Thermal correlation of the spin-½ Ising antiferromagnet in a tilted field on the ruby lattice at T = 8

The infinite ruby lattice has sites A to F in each cell (x,y). The bonds are A–B, A–C, A–D(−1,0), A–E(0,−1), B–C, B–D, B–F(0,−1), C–E, C–F(−1,0), D–E, D–F, E–F and their translates, where a bare letter means cell 0. Each site has Pauli matrices X, Y, Z, and H is the sum of ZᵢZⱼ over bonds and −Xᵢ − Zᵢ over sites. Bound ⟨Z₁Z₂⟩, where spin 1 is on A and spin 2 is on B, in any equilibrium state at temperature T = 8 that has all of H's symmetries.

Bounds are rounded outwards (lower ones down, upper ones up), unless marked "about". Gaps come from the printed numbers.

In equilibrium no local operator a can lower the free energy, which gives the energy–entropy balance ⟨a†[H,a]⟩/T ≥ ⟨a†a⟩ ln(⟨a†a⟩/⟨aa†⟩). The right side is convex, and so at least its tangent (1 + t)⟨a†a⟩ − c⟨aa†⟩ whenever c ≥ eᵗ.

Number the nearby sites 3 = C, 4 = D(−1,0), 5 = E(0,−1), 6 = D, 7 = F(0,−1). Then [H, X₁] = 2iY₁Z₂ + 2iY₁Z₃ + 2iY₁Z₄ + 2iY₁Z₅ − 2iY₁ and [H, Z₁] = 2iY₁, and so on. Symmetry, with complex conjugation, reduces the averages needed below to m₁ = ⟨Z₁Z₂⟩, m₂ = ⟨Z₁⟩, m₃ = ⟨X₁⟩, m₄ = ⟨X₁Z₂⟩, m₅ = ⟨Z₁Z₄⟩, m₆ = ⟨Z₁Z₂Z₃⟩, m₇ = ⟨Z₁Z₂Z₄⟩, m₈ = ⟨Z₁Z₂Z₅⟩, m₉ = ⟨Z₂Z₄⟩, m₁₀ = ⟨Z₂Z₅⟩, m₁₁ = ⟨Y₁Y₂⟩, m₁₂ = ⟨X₁Z₂Z₃⟩, m₁₃ = ⟨X₁Z₂Z₄⟩ and m₁₄ = ⟨X₁Z₂Z₅⟩. Each inequality is scaled to whole numbers.

For a lower bound:
The positive operator (1 + Z₂Z₃)(1 + Z₁Z₃) gives 1 + 3m₁ ≥ 0.
So m₁ ≥ −1/3.

For an upper bound:
a = X₂ + iY₂ − Z₁X₂ − iZ₁Y₂ has ⟨a†a⟩ = 4 + 4m₁ − 8m₂, ⟨aa†⟩ = 4 − 4m₁ and ⟨a†[H,a]⟩ = −16 − 32m₁ + 56m₂ + 8m₃ − 8m₄ − 16m₅ + 8m₆ + 8m₇ + 8m₈ − 8m₉ − 8m₁₀, and with t = 0, c = 1 gives −2 − 12m₁ + 15m₂ + m₃ − m₄ − 2m₅ + m₆ + m₇ + m₈ − m₉ − m₁₀ ≥ 0.
a = −iY₂ − Z₂ + Z₁X₂ has ⟨a†a⟩ = 3 + 2m₁ + 2m₃, ⟨aa†⟩ = 3 − 2m₁ − 2m₃ and ⟨a†[H,a]⟩ = −10m₁ + 8m₂ + 4m₃ + 2m₄ − 8m₅ − 4m₉ − 4m₁₀ + 2m₁₁ − 2m₁₂ − 2m₁₃ − 2m₁₄, and with t = 1/2, c = 5/3 gives 6 − 91m₁ + 12m₂ − 70m₃ + 3m₄ − 12m₅ − 6m₉ − 6m₁₀ + 3m₁₁ − 3m₁₂ − 3m₁₃ − 3m₁₄ ≥ 0.
a = X₂ − iY₂ + Z₁X₂ − iZ₁Y₂ has ⟨a†a⟩ = 4 + 4m₁ + 8m₂, ⟨aa†⟩ = 4 − 4m₁ and ⟨a†[H,a]⟩ = −16m₁ − 24m₂ + 8m₃ + 8m₄ − 16m₅ − 8m₆ − 8m₇ − 8m₈ − 8m₉ − 8m₁₀, and with t = 1/2, c = 5/3 gives 2 − 44m₁ − 45m₂ + 3m₃ + 3m₄ − 6m₅ − 3m₆ − 3m₇ − 3m₈ − 3m₉ − 3m₁₀ ≥ 0.
The positive operator (1 + Z₂Z₅)(1 + Z₁Z₅) gives 1 + m₁ + m₅ + m₁₀ ≥ 0.
The positive operator (1 + Z₂Z₄)(1 + Z₁Z₄) gives 1 + m₁ + m₅ + m₉ ≥ 0.
Added with weights 35, 1, 12, 76, 76, these make 112 − 887m₁ − 3m₂ + m₃ + 4m₄ − 2m₅ − m₆ − m₇ − m₈ − m₉ − m₁₀ + 3m₁₁ − 3m₁₂ − 3m₁₃ − 3m₁₄ ≥ 0. As no m exceeds 1 in size, m₁ ≤ 139/887, about 0.157.

Imposing this for every a on k connected sites, at 12 equally spaced t up to ±0.6875, with stationarity and positive density matrices on k + 1 sites, is a semidefinite program. Gaps are relative to the size of the last interval's midpoint, −0.100.
k | shapes of k sites | unknown averages | m₁ ≥ | m₁ ≤ | gap | time
1 | 1 | 10 | −0.998 | 0.850 | 1848% | 0.08 s
2 | 2 | 67 | −0.287 | −0.014 | 273% | 0.2 s
3 | 4 | 577 | −0.137 | −0.063 | 74% | 16 s

At k = 3, the range is [−0.334, 0.961] without the balance inequalities, [−0.236, −0.054] with only the negative t, [−0.139, −0.053] with only the positive t, and [−0.140, −0.061] with four t up to ±0.5625. Leaving out stationarity gives [−0.139, −0.058]. At other temperatures, with the t spaced to suit, it is [−0.032, −0.026] at T = 32, [−0.064, −0.045] at T = 16, [−0.261, −0.053] at T = 4 and [−0.314, −0.010] at T = 2.